Temple's inequality by Wick ordering in three dimensions

(a) A particle in three dimensions has H = −∇² + V with V = x⁴ + x²y²/5 + y²z² + z⁴ − x²z/10 + x² + y² + z² (ħ²/2m = 1). E₀ is its lowest energy. Enclose E₀ from the mean and variance of H in a Gaussian.
(b) As in (a), with V = x⁴ + 2x²y² + y²z² + z⁴ − x²z/10 + x² + y² + z².

Bounds are rounded outwards (lower ones down, upper ones up), and energy variances are rounded up. Gaps and percentages come from the rounded numbers as printed.

(a) The ground state is unchanged by every reversal of coordinates that keeps V; let E₁ be the next such level. With V₀ = 9x²/4 + y² + 9z²/4,
  V − V₀ = (x² − z/20 − 5/8)² + (z² − 3/4)² + x²y²/5 + y²z² + (99/400)(z − 25/198)² − 379/396
V₀'s first such excited state is the one that grows as z times its Gaussian, at 3/2 + 1 + 3/2 + 3 = 7, so E₁ ≥ 7 − 379/396 > 6 = ρ. If E₁ ≥ ρ, then (H − E₀)(H − ρ) ≥ 0, so a state of mean energy η < ρ and variance σ² gives Temple's bounds η − σ²/(ρ − η) ≤ E₀ ≤ η.

If a Gaussian φ² gives x the variance α, the Wick powers :x²: = x² − α, :x³: = x³ − 3αx and :x⁴: = x⁴ − 6αx² + 3α² are orthogonal, with ⟨(:xⁿ:)²⟩ = n!αⁿ. Mixed powers are their products. In them, the constant term of Hφ/φ is η and the rest gives σ².

Take φ = e^(−x² − y²/2 − z²), with variances (1/4, 1/2, 1/4). Then
  Hφ/φ = x⁴ + x²y²/5 + y²z² + z⁴ − x²z/10 − 3x² − 3z² + 5
    = :x⁴: + (1/5):x²y²: + :y²z²: + :z⁴: − (1/10):x²z: − (7/5):x²: + (3/10):y²: − :z²: − (1/40):z: + 161/40
  σ² = (3/32) + (1/5)²(1/16) + (1/16) + (3/32) + (1/10)²(1/32) + (7/5)²(1/8) + (3/10)²(1/2) + (1/8) + (1/40)²(1/4) ≤ 0.668
with 37% of that from :x²:. So η = 161/40 and E₀ ≥ 161/40 − 0.668/(6 − 161/40) = 58251/15800 > 3.686.

Take φ = e^(−9x²/10 − 3y²/5 − 9z²/10), with variances (5/18, 5/12, 5/18). Then
  Hφ/φ = x⁴ + x²y²/5 + y²z² + z⁴ − x²z/10 − 56x²/25 − 11y²/25 − 56z²/25 + 24/5
    = :x⁴: + (1/5):x²y²: + :y²z²: + :z⁴: − (1/10):x²z: − (49/100):x²: − (8/75):y²: − (47/300):z²: − (1/36):z: + 1073/270
  σ² = (625/4374) + (1/5)²(625/11664) + (625/11664) + (625/4374) + (1/10)²(125/2916) + (49/100)²(25/162) + (8/75)²(25/72) + (47/300)²(25/162) + (1/36)²(5/18) ≤ 0.387
with 37% of that from :x⁴:. So η = 1073/270 and E₀ ≥ 1073/270 − 0.387/(6 − 1073/270) > 3.783.

So 3.783 ≤ E₀ ≤ 3.975, a gap of 4.9% of the zero-point energy. Numerically (uncertified) E₀ ≈ 3.9453. On the same scale the lower bounds 3.686 and 3.783 miss it by 6.6% and 4.1%, and the upper bounds 4.025 and 3.975 by 2.0% and 0.75%.

(b) With V₀ = 9x²/4 + y² + 9z²/4,
  V − V₀ = (x² − z/20 − 5/8)² + (z² − 3/4)² + 2x²y² + y²z² + (99/400)(z − 25/198)² − 379/396
V₀'s first such excited state is the one that grows as z times its Gaussian, at 3/2 + 1 + 3/2 + 3 = 7, so E₁ ≥ 7 − 379/396 > 6 = ρ.

Take φ = e^(−x² − y²/2 − z²), with variances (1/4, 1/2, 1/4). Then
  Hφ/φ = x⁴ + 2x²y² + y²z² + z⁴ − x²z/10 − 3x² − 3z² + 5
    = :x⁴: + 2:x²y²: + :y²z²: + :z⁴: − (1/10):x²z: − (1/2):x²: + (3/4):y²: − :z²: − (1/40):z: + 17/4
  σ² = (3/32) + 2²(1/16) + (1/16) + (3/32) + (1/10)²(1/32) + (1/2)²(1/8) + (3/4)²(1/2) + (1/8) + (1/40)²(1/4) ≤ 0.938
with 30% of that from :y²:. So η = 17/4 and E₀ ≥ 17/4 − 0.938/(6 − 17/4) = 1857/500 = 3.714.

Take φ = e^(−x² − 5y²/8 − 7z²/8), with variances (1/4, 2/5, 2/7). Then
  Hφ/φ = x⁴ + 2x²y² + y²z² + z⁴ − x²z/10 − 3x² − 9y²/16 − 33z²/16 + 5
    = :x⁴: + 2:x²y²: + :y²z²: + :z⁴: − (1/10):x²z: − (7/10):x²: + (25/112):y²: + (29/560):z²: − (1/40):z: + 3279/784
  σ² = (3/32) + 2²(1/25) + (64/1225) + (384/2401) + (1/10)²(1/28) + (7/10)²(1/8) + (25/112)²(8/25) + (29/560)²(8/49) + (1/40)²(2/7) ≤ 0.545
with 29% of that from :x²y²:. So η = 3279/784 and E₀ ≥ 3279/784 − 0.545/(6 − 3279/784) > 3.882.

So 3.882 ≤ E₀ ≤ 4.183, a gap of 7.3% of the zero-point energy. Numerically (uncertified) E₀ ≈ 4.1422. On the same scale the lower bounds 3.714 and 3.882 miss it by 10% and 6.3%, and the upper bounds 4.250 and 4.183 by 2.6% and 0.98%.